Handy–Bessis bounds for the well exp(2x) − 8 exp(x) − 2 exp(−x) + exp(−2x)

A particle on the whole line has H = ½p² + V, with V = exp(2x) − 8 exp(x) − 2 exp(−x) + exp(−2x) and ħ = m = 1. Bound the lowest level, E₀.

Bounds, including derived ones, are rounded outwards (lower ones down, upper ones up). Widths and widening factors come from the printed numbers.

In z = eˣ the potential is z² − 8z − 2z⁻¹ + z⁻², and a prime is d/dx = z d/dz. The lowest state has no node, so μₜ = ∫zᵗψ dx are the moments of a positive measure. For a test function h, (H − E)h = R with
  R = −0.5h″ + (z² − 8z − 2z⁻¹ + z⁻² − E)h.
At E = E₀, ∫Rψ dx = 0. Taking h = zᵗ for any integer t gives
  μₜ₊₂ − 8μₜ₊₁ − [0.5t² + E]μₜ − 2μₜ₋₁ + μₜ₋₂ = 0
With μ₀ = 1, in terms of E, μ₁, μ₋₁ and μ₂,
  μ₋₂ = E + 8μ₁ + 2μ₋₁ − μ₂
  μ₋₃ = 8 + 2E + 15μ₁ + 4.5μ₋₁ + Eμ₋₁ − 2μ₂
  μ₃ = 2 + 0.5μ₁ + Eμ₁ − μ₋₁ + 8μ₂
  μ₋₄ = 15 + 6E + E² + 46μ₁ + 8Eμ₁ + 21μ₋₁ + 4Eμ₋₁ − 6μ₂ − Eμ₂

Their Hankel matrix must be positive, also when weighted by z. Where that fails, some h has R > 0, which the integral above forbids at E₀. At E = −15.3,
  h = z² − 20z + 129.8 − 260z⁻¹ + 200z⁻²
  h″ = 4z² − 20z − 260z⁻¹ + 800z⁻²
  R = z⁴ − 28z³ + 303.1z² − 1596.4z + 4306.94 − 5727.6z⁻¹ + 3309.8z⁻² − 660z⁻³ + 200z⁻⁴
R is positive for z > 0, with minimum 0.27 at z ≈ 3.90. As h > 0 too, the local energy E + R/h exceeds E, and E₀ > −15.3 (Barta).
At E = −12,
  h = z⁴ − 28z³ + 288z² − 1274z + 2304 − 2100z⁻¹ + 1200z⁻² − 400z⁻³ + 100z⁻⁴
  h″ = 16z⁴ − 252z³ + 1152z² − 1274z − 2100z⁻¹ + 4800z⁻² − 3600z⁻³ + 1600z⁻⁴
  R = z⁶ − 36z⁵ + 516z⁴ − 3790z³ + 15433z² − 35787z + 48484 − 40032z⁻¹ + 21804z⁻² − 8300z⁻³ + 2400z⁻⁴ − 600z⁻⁵ + 100z⁻⁶
R is positive for z > 0, with minimum 3.7 at z ≈ 1.78. Here h changes sign at z ≈ 1.42 and 6.66. Kept only where h < 0, so that hR < 0, the test function is a trial state of energy below E, so E₀ < −12.
The table has the best bounds found as more moments are used, each with an exactly checked h. Diagonalization guides the search for E. The interval's width is relative to the first excitation energy, E₁ − E₀ ≈ 4.50.

moments | matrix size | E₀ | width | seconds
z⁻² to z² | 3 | ≥ −16.5 | — | 0.02
z⁻³ to z³ | 4 | ≥ −16.5 | — | 0.02
z⁻⁴ to z⁴ | 5 | ≥ −15.2 | — | 0.03
z⁻⁵ to z⁵ | 6 | [−15.0, −7.4] | 1.7 | 0.07
z⁻⁶ to z⁶ | 7 | [−14.9, −12.4] | 0.56 | 0.05
z⁻⁷ to z⁷ | 8 | [−14.09, −12.5] | 0.35 | 0.07
z⁻⁸ to z⁸ | 9 | [−14.09, −13.58] | 0.11 | 0.05
z⁻¹⁰ to z¹⁰ | 11 | [−13.91, −13.67] | 0.053 | 0.08
z⁻¹² to z¹² | 13 | [−13.819, −13.762] | 0.013 | 0.1
z⁻¹⁴ to z¹⁴ | 15 | [−13.8087, −13.798] | 0.0024 | 0.1
z⁻¹⁶ to z¹⁶ | 17 | [−13.8072, −13.8020] | 0.0012 | 0.2

With moments from z⁻¹⁰ to z¹⁰: leaving out the matrix weighted by z widens the interval to [−13.92, −13.67], by a factor of 1.04.

E₀ is concave in the coefficient of z² in V, with slope ⟨z²⟩. The same method gives E₀ ≥ −14.2455 at 0.97 and E₀ ≥ −13.3956 at 1.03. The chords to E₀ ≤ −13.8020 at 1 put ⟨z²⟩ in [13.5, 14.8], and diagonalization gives 14.1.

Let E* be the lowest level for V = exp(2x) − 4 exp(x) − 2 exp(−x) + exp(−2x). With test functions h,
  R = −0.5h″ + (z² − 4z − 2z⁻¹ + z⁻² − E)h
  μₜ₊₂ − 4μₜ₊₁ − [0.5t² + E]μₜ − 2μₜ₋₁ + μₜ₋₂ = 0
  μ₋₂ = E + 4μ₁ + 2μ₋₁ − μ₂
  μ₋₃ = 4 + 2E + 7μ₁ + 4.5μ₋₁ + Eμ₋₁ − 2μ₂
  μ₃ = 2 + 0.5μ₁ + Eμ₁ − μ₋₁ + 4μ₂
At E = −4.3,
  h = z² − 16z + 74 − 44z⁻¹ + 10z⁻²
  h″ = 4z² − 16z − 44z⁻¹ + 40z⁻²
  R = z⁴ − 20z³ + 140.3z² − 402.8z + 537.2 − 371.2z⁻¹ + 185z⁻² − 64z⁻³ + 10z⁻⁴
R is positive for z > 0, with minimum 1.4 at z ≈ 1.83. Also h > 0, so E* > −4.3.
At E = −2,
  h = z³ − 20z² + 150z − 430 + 320z⁻¹ − 90z⁻² + 10z⁻³
  h″ = 9z³ − 80z² + 150z + 320z⁻¹ − 360z⁻² + 90z⁻³
  R = z⁵ − 24z⁴ + 227.5z³ − 1032z² + 2306z − 2550 + 1860z⁻¹ − 1110z⁻² + 475z⁻³ − 110z⁻⁴ + 10z⁻⁵
R is positive for z > 0, with minimum 2.9 at z ≈ 3.82. Here h changes sign at z ≈ 0.501 and 4.63, so E* < −2.
Moments from z⁻¹⁶ to z¹⁶ put E* in [−3.49643, −3.49588], and E* − E₀ in [10.30557, 10.31132].